Using the spin of an open shell in a 2-RDM bound: 7 electrons in 6 orbitals of the methyleneamidogen radical with its C–H4 bond stretched to 2.85 Å

The methyleneamidogen radical (CH₂N, SMILES C=[N]), with its C–H4 bond stretched from 1.10 to 2.85 Å. Bond lengths in Å: C–N 1.21; C–H3 1.10. We keep 7 electrons in 6 atom-centred combinations of ROHF/cc-pVDZ orbitals of the doublet, and freeze the other 8. They are 1 = sp(C→H3), 2 = s(H3), 3 = sp(C), 4 = p(N), 5 = sp(N), 6 = s(H4).

H = Σ h_pq E_pq + ½ Σ (pq|rs)(E_pq E_rs − δ_qr E_ps), where E_pq = a_p†a_q + b_p†b_q, and a and b annihilate up and down electrons. Our bounds are for this finite model, defined by these rounded integrals, with h_pq = h_qp, (pq|rs) = (qp|rs) = (rs|pq) and all others zero. Repulsion integrals under 3 were replaced by their mean field. All energies are in millihartree.
h11 = −2780, h22 = −2105, h33 = −2587, h44 = −2749, h55 = −2919, h66 = −1475, h12 = −397, h13 = 3, h14 = 54, h15 = 40, h16 = −5, h23 = 81, h24 = −24, h25 = −4, h26 = −7, h34 = −114, h35 = 7, h36 = −7, h45 = 13, h46 = 7, h56 = −2
(11|11) = 825, (11|22) = 499, (11|33) = 594, (11|44) = 327, (11|55) = 279, (11|66) = 185, (22|22) = 797, (22|33) = 357, (22|44) = 245, (22|55) = 214, (22|66) = 151, (33|33) = 647, (33|44) = 363, (33|55) = 308, (33|66) = 208, (44|44) = 744, (44|55) = 664, (44|66) = 144, (55|55) = 779, (55|66) = 134, (66|66) = 629
(12|12) = 13, (13|13) = 65, (14|14) = 3, (23|23) = 12, (34|34) = 7, (35|35) = 3, (45|45) = 95
(11|12) = 4, (11|13) = −22, (11|14) = 16, (11|15) = 8, (11|23) = −4, (11|25) = −8, (11|34) = −17, (11|35) = 7, (11|36) = −8, (11|45) = −4, (22|12) = 13, (22|13) = −34, (22|14) = 11, (22|23) = −44, (22|25) = −13, (22|26) = −3, (22|34) = −3, (22|35) = 7, (22|36) = −3, (22|45) = −9, (33|12) = −10, (33|13) = 7, (33|15) = 5, (33|23) = 24, (33|25) = −6, (33|34) = −12, (33|35) = −6, (33|36) = −7, (33|45) = 7, (44|12) = −3, (44|13) = −31, (44|15) = −4, (44|23) = 11, (44|24) = −5, (44|34) = −13, (44|35) = −3, (44|36) = −4, (44|45) = −7, (55|12) = −3, (55|13) = −23, (55|14) = 3, (55|23) = 9, (55|24) = −6, (55|25) = 5, (55|34) = −22, (55|35) = −4, (55|36) = −3, (55|45) = 5, (66|13) = 16, (66|23) = 8, (66|36) = −3, (66|45) = 7
(12|13) = −3, (12|23) = −5, (13|14) = −6, (13|15) = 5, (13|23) = 5, (13|34) = −5, (13|35) = −4, (13|45) = 4, (14|45) = −7, (15|45) = 3, (23|35) = −3, (23|45) = 4, (34|45) = −3, (35|45) = −11

How cheaply can we narrow the window on the energy E of the lowest doublet, and how much comes from its spin alone? The variational 2-RDM (two-electron reduced density matrix) lower bound, or bootstrap, is a semidefinite program. Its unknowns are the one- and two-body moments (expectation values), and it minimizes ⟨H⟩ under conditions that the true state meets. The moments that it finds, the minimizer, need not be those of any state. They can be taken real, and averaged over spin rotations. For an open shell, averaging over rotations makes the program smaller but the bound weaker. We start with the sum rules ⟨N⟩ = 7, ⟨E_pq N⟩ = 7⟨E_pq⟩ and ⟨S²⟩ = ¾, and with ⟨O†O⟩ ≥ 0 for every O that removes two electrons (the P condition), adds two (Q) or moves one (G). Our plan from the start is to take the state with Sz = S in place of the average over rotations. In the first step we compare that with some cheap conditions, and then we set a target for the gap. At each later step we try further conditions, going on to larger ones, up to a limit, if none gains much. We shortlist them by their results, and from that list keep the cheapest that meets the target, or else the cheapest that gains at least two thirds as much as the best.

For orbital 1, say, α1 = a1†a1, β1 = b1†b1, α1′ = 1 − α1, n1 = E11, m1 = 2 − n1, q1 = n1 − 1, S1 is its spin, and s1 projects on single occupation. A configuration lists the number of electrons in each orbital. The upper bound comes from a trial state, here the lowest doublet eigenvector, at −11559.706. Its main configurations, with their weights rounded down, are 111121 38.0%, 201121 21.2%, 112021 12.1%, 021121 8.0%, 202021 5.7%, 110221 4.5%. Numbers are computed in floating point unless they are called proved. Proved bounds are rounded outwards. Unproved energies and gains can be off by 1 in their last digit, as we round them so that they add up. Working uses the printed numbers, an expectation value given without working uses the unrounded moments, and a 0 may be a small number rounded.

Step 1. P, Q and G give −11562.055, which leaves a gap of 2.349. We show a few of the moments, rounded, in units of 10⁻⁴. We mostly pick ones that differ a lot from the trial state's, or that a test below depends on.
moment | meaning | trial state | minimizer
S2·S6 | spin correlation of s(H3) and s(H4) | 5 | 103
S3·S6 | spin correlation of sp(C) and s(H4) | −128 | −406
S4·S6 | spin correlation of p(N) and s(H4) | 128 | 357
E41 | an electron from sp(C→H3) to p(N) | 67 | 11
E63 | an electron from sp(C) to s(H4) | 704 | 825
E43q6 | an electron from sp(C) to p(N), times excess electrons in s(H4) | 2 | −58
E63n6 | an electron from sp(C) to s(H4), times electrons in s(H4) | 357 | 434
Against the trial state, the minimizer changes the terms of H that move no electrons by −2.06. Among the others, it saves most on moving an electron from sp(C→H3) to p(N) (−0.87), then an electron from sp(C) to s(H4) (−0.85), then a pair from sp(N) to p(N) (−0.49).

To find the numbered tests, we scan thousands of simple inequalities and equations at the minimizer, and pick a few that it breaks, favouring short ones with a large estimated gain.

Erdahl's T1 condition is ⟨O†O + OO†⟩ ≥ 0 for any sum O of products of three annihilators. The three-body terms cancel.
(1) This tests the amplitude for moving an electron from sp(C) to p(N) with the T1 operators u = a3a6b6, v = a4a6b6 and w = a3b3a6, writing (u,v) for ⟨u†v + vu†⟩.
(u,u) = ⟨α3α6β6 + α3′α6′β6′⟩ = ⟨½ − ½ s6 + ½ q3q6⟩ = 5000 − ½(9930) + ½(−35) = 17.5
(v,v) = ⟨α4α6β6 + α4′α6′β6′⟩ = ⟨½ − ½ s6 + ½ q4q6⟩ = 5000 − ½(9930) + ½(0) = 35
(w,w) = ⟨α3β3α6 + α3′β3′α6′⟩ = ⟨½ − ½ s3 + ½ q3q6⟩ = 5000 − ½(6841) + ½(−35) = 1562
(u,v) = ⟨−a4†a3 + a4†a3α6 + a4†a3β6⟩ = ⟨½ E43q6⟩ = ½(−58) = −29
(u,w) = ⟨b6†b3 − b6†b3α3 − b6†b3α6⟩ = ⟨−½ E63n6 + ½ E63m3⟩ = −½(434) + ½(305) = −64.5
(v,w) = ⟨−a4†b6†b3a3⟩ = ⟨−½ E43E63⟩ = −½(332) = −166
For O = 7u + 7v + w, (O,O) = 49(17.5) + 49(35) + 1562 + 98(−29) + 14(−64.5) + 14(−166) = −1934.5, which is impossible. The trial state gives 558.

T2 is like T1, but for products of a creator followed by two annihilators. Braces limit O to some orbitals. Three sets in braces give the orbitals for each of O's three factors. Doublet or quartet limits O to that spin. We can ask that a few orbitals have a positive reduced density matrix, with only the electron numbers and spins that the other orbitals can complete. Its higher moments are new unknowns, shared with any other condition on those orbitals.
A condition's cost is its number of Lagrange multipliers: one for an equation or inequality, and r(r + 1)/2 for each spin block with r rows, which makes 2034 for P, Q and G. Its least eigenvalue is that of its matrix at the current minimizer, in the moments' units, with a row for each distinct product of operators. Its gain is the rise in the bound when we add it and solve again. A density matrix has a row for each allowed state. Higher moments are chosen to make the least eigenvalue as large as possible, even where kept conditions share them.
Instead of averaging over rotations, we can take the member |ψ⟩ of the multiplet with Sz = S. Its up and down moments are then separate unknowns, the sum rules say that N↑ − 4, N↓ − 3 and S₊ = Σ a_p†b_p annihilate it, and each block has one change in Sz instead of one spin.
To search for good orbitals for a type of condition, we estimate the gains of many choices, solve with up to three of the most promising, and list the best. Other candidates may just take the orbitals of a numbered test. In all we solve with 14 conditions, and list 7.
condition | cost | least eigenvalue | gain
T1 on {3,4,6} | 37 | −24 | 0.079
T2 on {1,2} | 39 | 15 | 0.000
density matrix of {3,4,6} | 104 | −3.5 | 0.247
doublet T2 on {3,4,6}†{6}{1,3,5,6} | 231 | −34 | 0.210
quartet T2 on {1,2,3,4} | 300 | −24 | 0.507
quartet T2 on {1,2,3,4,5}†{1,3,4}{2,3,4} | 465 | −25 | 0.629
P, Q and G for Sz = S | 5772 | – | 0.704
Taking Sz = S gains most in this table, but we put a low cap on the others' cost. Adding all of T1 instead would gain 1.743 at a cost of 2695. As planned, we take Sz = S from now on, and the gap falls to 1.645. We set a target of 0.4.

Step 2.
moment | meaning | trial state | minimizer
α3 − β3 | spin density of sp(C) | −151 | −228
α4 − β4 | spin density of p(N) | 209 | 305
S1·S3 | spin correlation of sp(C→H3) and sp(C) | 84 | 150
S2·S4 | spin correlation of s(H3) and p(N) | 19 | 80
E41 | an electron from sp(C→H3) to p(N) | 67 | 35

The negative eigenvalues of the whole T1 matrix, over spin orbitals, add up to −318 in those units, with most weight on products of the orbitals 123 (11%), 124 (10%), 344 (6%) and 345 (6%). Those of T2 add up to −1729, led by 3†12 (4%), 4†12 (4%), 4†34 (3%) and 3†34 (3%).

Spin-resolved P, Q and G count only the part of O|ψ⟩ whose spin equals its Sz = M ≥ 0. With O′ = [S₊, O] and O″ = [S₊, O′], its squared norm is ⟨O†O⟩ − ⟨O′†O′⟩/(2M + 2) + ⟨O″†O″⟩/(2(2M + 2)(2M + 3)). The quadrupole sum rules say that all two-body operators of spin 2 have zero expectation in a doublet.
We solve with 13 conditions, and list 9.
condition | cost | least eigenvalue | gain
T1 on {1,3,6} | 92 | −2.0 | 0.011
T2 on {1,2} | 116 | 11 | 0.000
quadrupole sum rules | 120 | – | 0.100
density matrix of {1,2,4} | 218 | – | 0.303
density matrices of all pairs | 390 | – | 0.000
spin-resolved P | 786 | −0.50 | 0.002
spin-resolved Q | 786 | −3.3 | 0.017
T2 on {1,2,4}†{2}{1,3,4} | 846 | −6.0 | 0.150
spin-resolved G | 3294 | −2.3 | 0.050
We keep the density matrix of {1,2,4}, and the gap falls to 1.342.

Step 3. The unit is now 10⁻⁵.
moment | meaning | trial state | minimizer
α3 − β3 | spin density of sp(C) | −1507 | −2091
α4 − β4 | spin density of p(N) | 2086 | 2897
S2·S4 | spin correlation of s(H3) and p(N) | 187 | 537
S3·S6 | spin correlation of sp(C) and s(H4) | −1276 | −1800
E31² | a pair from sp(C→H3) to sp(C) | −347 | −896

The negative eigenvalues of T1 add up to −3043, led by 123 (11%), 124 (9%), 345 (6%) and 344 (6%). Those of T2 add up to −14702, led by 3†12 (4%), 4†12 (3%), 4†34 (3%) and 3†34 (3%).

(2) In a doublet, the spins of p(N) and s(H4) are correlated equally along every axis, since S4·S6 − 3 S4z S6z has spin 2, which can't couple ½ to ½.
⟨S4·S6 − 3 S4z S6z⟩ = ⟨−½ α4α6 + ½ β4α6 + ½ α4β6 − a4†b6†b4a6 − ½ β4β6⟩ = −½(45065) + ½(42474) + ½(303) − (−1165) − ½(103) = −30.5, which is impossible.

T2′ extends T2 by letting each of its two squares add its own single annihilators, on any of the same orbitals, to O.
We solve with 23 conditions, and list 12. From a long list like this one we also drop some at random, but never the best of all.
condition | cost | least eigenvalue | gain
T2 on {1,2} | 116 | 150 | 0.000
quadrupole sum rules | 120 | – | 0.123
T1 on {1,2,3,5} | 620 | −96 | 0.105
spin-resolved Q | 786 | −39 | 0.033
spin-resolved P | 786 | −7.0 | 0.004
T2 on {1,2,4}†{2}{1,3,4} | 846 | −1.1 | 0.000
density matrices of {1,3,4}, {1,3,5}, {1,3,6} and {2,3,6} | 872 | – | 0.229
T2 on {3,4}†{1,3}{2,4,5} | 1488 | −83 | 0.052
T2′ on {1,3,6} | 1896 | −37 | 0.039
T1 on {1,2,3,4,5} | 2660 | −165 | 0.756
spin-resolved G | 3294 | −34 | 0.070
T2 on {1,2,3,4}†{1,3}{1,2,3,4} | 5112 | −127 | 0.159
The last addition has cut the gain of T2 on {1,2,4}†{2}{1,3,4} from 0.150 to 0.000. We keep T1 on {1,2,3,4,5}, and the gap falls to 0.586.

Step 4.
moment | meaning | trial state | minimizer
α3 − β3 | spin density of sp(C) | −1507 | −1874
α4 − β4 | spin density of p(N) | 2086 | 2575
S3·S6 | spin correlation of sp(C) and s(H4) | −1276 | −1597
S4·S6 | spin correlation of p(N) and s(H4) | 1280 | 1594
E41 | an electron from sp(C→H3) to p(N) | 670 | 544
Against the trial state, the minimizer changes the terms of H that move no electrons by −0.67. Among the others, it saves most on moving an electron from sp(C→H3) to p(N) (−0.20), then an electron from sp(C) to s(H4) (−0.20), then a pair from sp(N) to p(N) (−0.12).

The negative eigenvalues of T1 add up to −1039, led by 123 (8%), 345 (8%), 126 (7%) and 124 (6%). Those of T2 add up to −6061, led by 3†14 (3%), 4†23 (3%), 3†12 (3%) and 4†34 (3%).

(3) In a doublet, the spins of sp(C) and p(N) are correlated equally along every axis, since S3·S4 − 3 S3z S4z has spin 2, which can't couple ½ to ½.
⟨S3·S4 − 3 S3z S4z⟩ = ⟨−½ α3α4 + ½ β3α4 + ½ α3β4 − a3†b4†b3a4 − ½ β3β4⟩ = −½(785) + ½(35547) + ½(33286) − 33814 − ½(458) = −19, which is impossible.

(4) This tests the amplitude for moving an electron from sp(C) to p(N) with the T1 operators u = b4b5b6, v = b3b5b6, w = b3b4b6 and x = b1b4b5.
(u,u) = ⟨β4β5β6 + β4′β5′β6′⟩ = ⟨β5′ − β4β5′ + β4β6 − β5′β6⟩ = 154
(v,v) = ⟨β3β5β6 + β3′β5′β6′⟩ = ⟨β5′ − β3β5′ + β3β6 − β5′β6⟩ = 181
(w,w) = ⟨β3β4β6 + β3′β4′β6′⟩ = ⟨1 − β3 − β4 − β6 + β3β4 + β3β6 + β4β6⟩ = 824
(x,x) = ⟨β1β4β5 + β1′β4′β5′⟩ = ⟨β5′ + β1β4 − β1β5′ − β4β5′⟩ = 25411
(u,v) = ⟨−b4†b3β5′ + b4†b3β6⟩ = −136
(u,w) = ⟨b3†b5 − b3†b5β4 − b3†b5β6⟩ = 327
(u,x) = ⟨b6†b1β4 − b6†b1β5′⟩ = 775
(v,w) = ⟨−b4†b5 + b4†b5β3 + b4†b5β6⟩ = −290
(v,x) = ⟨−b3†b6†b4b1⟩ = 610
(w,x) = ⟨b3†b6†b5b1⟩ = −42
For O = 20u + 10v − 4w − x, (O,O) = 400(154) + 100(181) + 16(824) + 25411 + 400(−136) − 160(327) − 40(775) − 80(−290) − 20(610) + 8(−42) = −8761, which is impossible. The trial state gives 5283.

We solve with 15 conditions, and list 12.
condition | cost | least eigenvalue | gain
(4) with any coefficients | 10 | −19 | 0.014
quadrupole sum rules | 120 | – | 0.059
density matrix of {1,3,6} | 218 | – | 0.024
T1 on {1,3,4,6} | 620 | −20 | 0.015
spin-resolved Q | 786 | −11 | 0.007
spin-resolved P | 786 | −39 | 0.002
density matrices of {1,3,6}, {1,4,6}, {2,3,6} and {2,4,6} | 872 | – | 0.030
density matrices of {1,3,4}, {1,3,5}, {1,3,6} and {2,3,6} | 872 | – | 0.082
T2 on {1,3,6} | 1422 | −16 | 0.008
spin-resolved G | 3294 | −16 | 0.029
all of T1 | 8610 | −69 | 0.259
T2 on {1,2,3,4,6}†{1,2,3,4}{1,2,3,4} | 13140 | −71 | 0.100
We keep all of T1, and the gap falls to 0.327.

That meets the target. All three spin-resolved conditions and the quadrupole sum rules, in place of our additions, would leave 1.492. Leaving out each addition in turn would lose 0.014, 0.000 and 0.259. So T1 on {1,2,3,4,5}, the costliest that the target can spare, could now be dropped, which would save 2660 and leave a gap of 0.327. For comparison, P, Q and G for Sz = S would leave 0.341 with all of T1 at a cost of 8610, or 0.004 with all of T2′ at a cost of 109632.

For the conditions that we kept, the Lagrange multipliers write H as a constant plus terms with nonnegative expectation values (a sum-of-squares certificate, too long to print). Rounding them and the trial state, checking in exact arithmetic and rounding the result outwards proves −11560.034 ≤ E ≤ −11559.706.
Evaluating the certificate in the trial state shows where the remaining gap is, rounded so as to add up: 0.013 in P, 0.033 in Q, 0.143 in G, 0.013 in the density matrix of {1,2,4} and 0.125 in all of T1. The other condition has under 0.001.